The first electron miniband of a CdZnSe/ZnSe superlattice with three layers in 5 nm

At zero in-plane momentum, an electron's envelope u(z) has H = −(d/dz) p (d/dz) + V, with p = (38.1/m) meV nm² for a relative mass m. These model layers repeat without end:

layer | material | d (nm) | V (meV) | m
1 | ZnSe | 1.5 | 250 | 0.16
2 | Cd0.3Zn0.7Se | 2.5 | 0 | 0.14
3 | Cd0.15Zn0.85Se | 1 | 120 | 0.15

Enclose miniband 1 for all Bloch vectors, in meV.

All bounds are rounded outwards (lower ones down, upper ones up). Widths, gaps and percentages come from the printed bounds.

A free (Neumann) cut lets u jump, so it can only lower the levels. A hard (Dirichlet) one forces u = 0, and can only raise them. Neither leaves any dependence on the Bloch vector. Cutting all three interfaces leaves boxes with levels V + p(jπ/d)², from j = 0 if free and j = 1 if hard. Here p ≈ 238.13, 272, 254 and pπ²/d² ≈ 1045, 430, 2507. Rounded outwards, the free levels start 0, 120 and the hard ones 430, 1295.

Each level is certified by a count. A layer's solution with end values u and w gives ⟨H − E⟩ = a(u² + w²) − 2buw, where q = √(|E − V|/p), a = pq cot qd and b = pq/sin qd (hyperbolic if E < V). Adding these forms gives an exact Schur complement, a cyclic matrix in which neighbouring interfaces couple by −b (the last by +b if u is antiperiodic). So the levels below E number Σ ⌊qd/π⌋, over layers with E > V, plus that matrix's negative pivots (Wittrick–Williams).

By Floquet theory the bottom of miniband 1 is the first periodic level. At E = 77.7, with p and q unrounded in the later columns:

layer | E − V | q | qd | a | b
1 | −172.3 | 0.8506 | 1.276 | 236.797 | 122.653
2 | 77.7 | 0.5343 | 1.336 | 34.810 | 149.523
3 | −42.3 | 0.4081 | 0.408 | 267.946 | 247.085

From the interface before layer 1, the diagonal is 504.743, 271.607, 302.756 and the corner entry −247.085. These rounded entries have pivots 505, 242, 0.18, of the same signs as the exact ones, so the count is 0 + 0 = 0 and the bottom is above 77.7.

The top of miniband 1 is the first antiperiodic level. At E = 126.9:

layer | E − V | q | qd | a | b
1 | −123.1 | 0.7190 | 1.078 | 216.00 | 131.69
2 | 126.9 | 0.6829 | 1.707 | −25.50 | 187.58
3 | 6.9 | 0.1648 | 0.165 | 251.70 | 255.15

From the interface before layer 1, the diagonal is 467.70, 190.50, 226.20 and the corner entry 255.15. These rounded entries have pivots 468, 153, −0.31, of the same signs as the exact ones, so the count is 0 + 1 = 1 and the top is below 126.9.

Bisecting on the same count gives the levels for each choice of cut:

cut at | bottom ≥ | top ≤ | excess over the last row's width | time
every interface | 0 | 430 | 776% | –
middle of layer 1 only | 76.2 | 129.3 | 8.1% | 33 ms on average
middle of layer 2 only | 75 | 260 | 277% | –
middle of layer 3 only | 61.7 | 155.7 | 91% | –
no cut | 77.73 | 126.83 | – | 23 ms

The free cut in layer 1 loses about 1.5 at the bottom. Adding γu² just after it and subtracting γu² just before it changes nothing in the uncut crystal, but makes the bound 77.35 at γ = 19, 77.73 at γ = 38 and 76.09 at γ = 76 meV nm. These γ are chosen from the uncut crystal's edge state, as about half, once and twice its p(du/dz)/u ≈ 38.2 there.

With no cut, the bottom is also at most 77.74 and the top at least 126.82, so the width lies in [49.08, 49.10]. Miniband 2 starts in [264.75, 264.76], so the gap above lies in [137.92, 137.94].